Sums of squares for the Ising chain with a Dzyaloshinskii–Moriya term

Each site n ∈ ℤ has a spin ½, with Pauli matrices Xₙ, Yₙ, Zₙ, and

H = Σₙ [−XₙXₙ₊₁ + ZₙXₙ₊₁ − XₙZₙ₊₁ − 0.25 Zₙ].

Bound the ground-state energy per site, e, by writing H as a constant plus squares.

Bounds are rounded outwards (lower ones down, upper ones up), but values after ≈ are rounded to the nearest. Gaps come from the printed numbers.

Term by term, e ≥ −3.25. Anticommuting terms do better, with a term shared among its translates where that helps: (−X₁X₂ + Z₁X₂ − 0.25Z₂)² = 2.0625 and (−0.5X₁Z₂ − 0.5X₂Z₃)² = 0.5, so e ≥ −√2.0625 − √0.5 ≥ −2.144.

A square A†A has a nonnegative mean, and a Pauli string's lies in [−1, 1]. Write ≃ for equality once summed over translates.
A = X₂ + 12iY₂ + 5X₁X₂ − 4X₁Z₂ + 3Z₁Z₂ − 5X₂X₃ − 4Z₂X₃ − 3Z₂Z₃ has A†A = 245 + 10X₁ − 24Z₂ − 10X₃ − 96X₁X₂ − 120X₁Z₂ − 30Y₁Y₂ + 72Z₁X₂ − 96X₂X₃ − 72X₂Z₃ − 30Y₂Y₃ + 120Z₂X₃ − 18X₁X₃ + 24X₁Z₃ − 24Z₁X₃ − 18Z₁Z₃ ≃ 245 − 24Z₁ − 192X₁X₂ − 192X₁Z₂ − 60Y₁Y₂ + 192Z₁X₂ − 18X₁X₃ + 24X₁Z₃ − 24Z₁X₃ − 18Z₁Z₃.
B = X₂ + 2X₁X₂ − 4X₁Z₂ − 4Z₁X₂ − 2Z₁Z₂ − 2X₂X₃ − 4X₂Z₃ − 4Z₂X₃ + 2Z₂Z₃ has B†B = 81 + 4X₁ − 8Z₁ − 4X₃ − 8Z₃ + 40Y₁Y₂ + 40Y₂Y₃ + 24X₁X₃ − 32X₁Z₃ + 32Z₁X₃ + 24Z₁Z₃ ≃ 81 − 16Z₁ + 80Y₁Y₂ + 24X₁X₃ − 32X₁Z₃ + 32Z₁X₃ + 24Z₁Z₃.
The summand of H is then ≃ (1/192) A†A + (1/256) B†B − 1223/768 − (1/16) Z₁, so e ≥ −1223/768 − 1/16 = −1271/768 ≈ −1.6549.

Matrix-product states of bond dimension χ give e ≤ −1.417 (χ = 2), −1.439 (χ = 4), −1.442 (χ = 8) and −1.443 (χ = 16 to 32). From its unrounded means, the best has ⟨A†A⟩ = 16.5 and ⟨B†B⟩ = 17.2. With their weights these contribute 0.086 + 0.067 = 0.153 to its excess of about 0.212 over −1271/768, and the leftover strings the rest. The best product state found has −1.146, which puts the correlation energy at about 0.297. Gaps to −1.443 below are fractions of that.

A semidefinite program finds the best squares built from all strings, of limited length, in a window of sites, with leftover terms of H bounded by their size:

most factors | most sites spanned | window | strings | e ≥ | gap | time
1 | 1 | 4 | 13 | −2.244 | 270% | 0.02 s
1 | 1 | 12 | 37 | −2.244 | 270% | 0.03 s
2 | 2 | 4 | 40 | −1.583 | 47% | 0.04 s
2 | 2 | 10 | 112 | −1.507 | 22% | 0.5 s
2 | 3 | 6 | 100 | −1.508 | 22% | 0.3 s
3 | 3 | 4 | 112 | −1.582 | 47% | 0.2 s
3 | 3 | 6 | 208 | −1.497 | 18% | 3 s
2 | 3 | 10 | 184 | −1.488 | 15% | 3 s

So −1.488 ≤ e ≤ −1.443. The lower bound comes from the row (2, 3, 10), by a separate certificate that is not printed. The row (2, 2, 10) falls from −1.507 to −1.526 when the squares may not use Yₙ anywhere, −1.521 without Xₙ, −1.520 without ZₙZₙ₊₁, −1.517 without Zₙ, −1.513 without YₙXₙ₊₁, −1.513 without XₙYₙ₊₁, −1.510 without XₙXₙ₊₁ and −1.508 without ZₙXₙ₊₁. Other strings, which it uses no more than these, were not tested.

uncertified mean | best row's optimum | trial state
XₙXₙ₊₁ | 0.348 | 0.329
ZₙXₙ₊₁ | −0.564 | −0.550
XₙZₙ₊₁ | 0.564 | 0.550
Zₙ | 0.045 | 0.057
YₙYₙ₊₁ | −0.411 | −0.396
XₙXₙ₊₂ | −0.193 | −0.191
XₙZₙ₊₂ | 0.348 | 0.333
ZₙXₙ₊₂ | −0.348 | −0.333
ZₙZₙ₊₂ | −0.252 | −0.224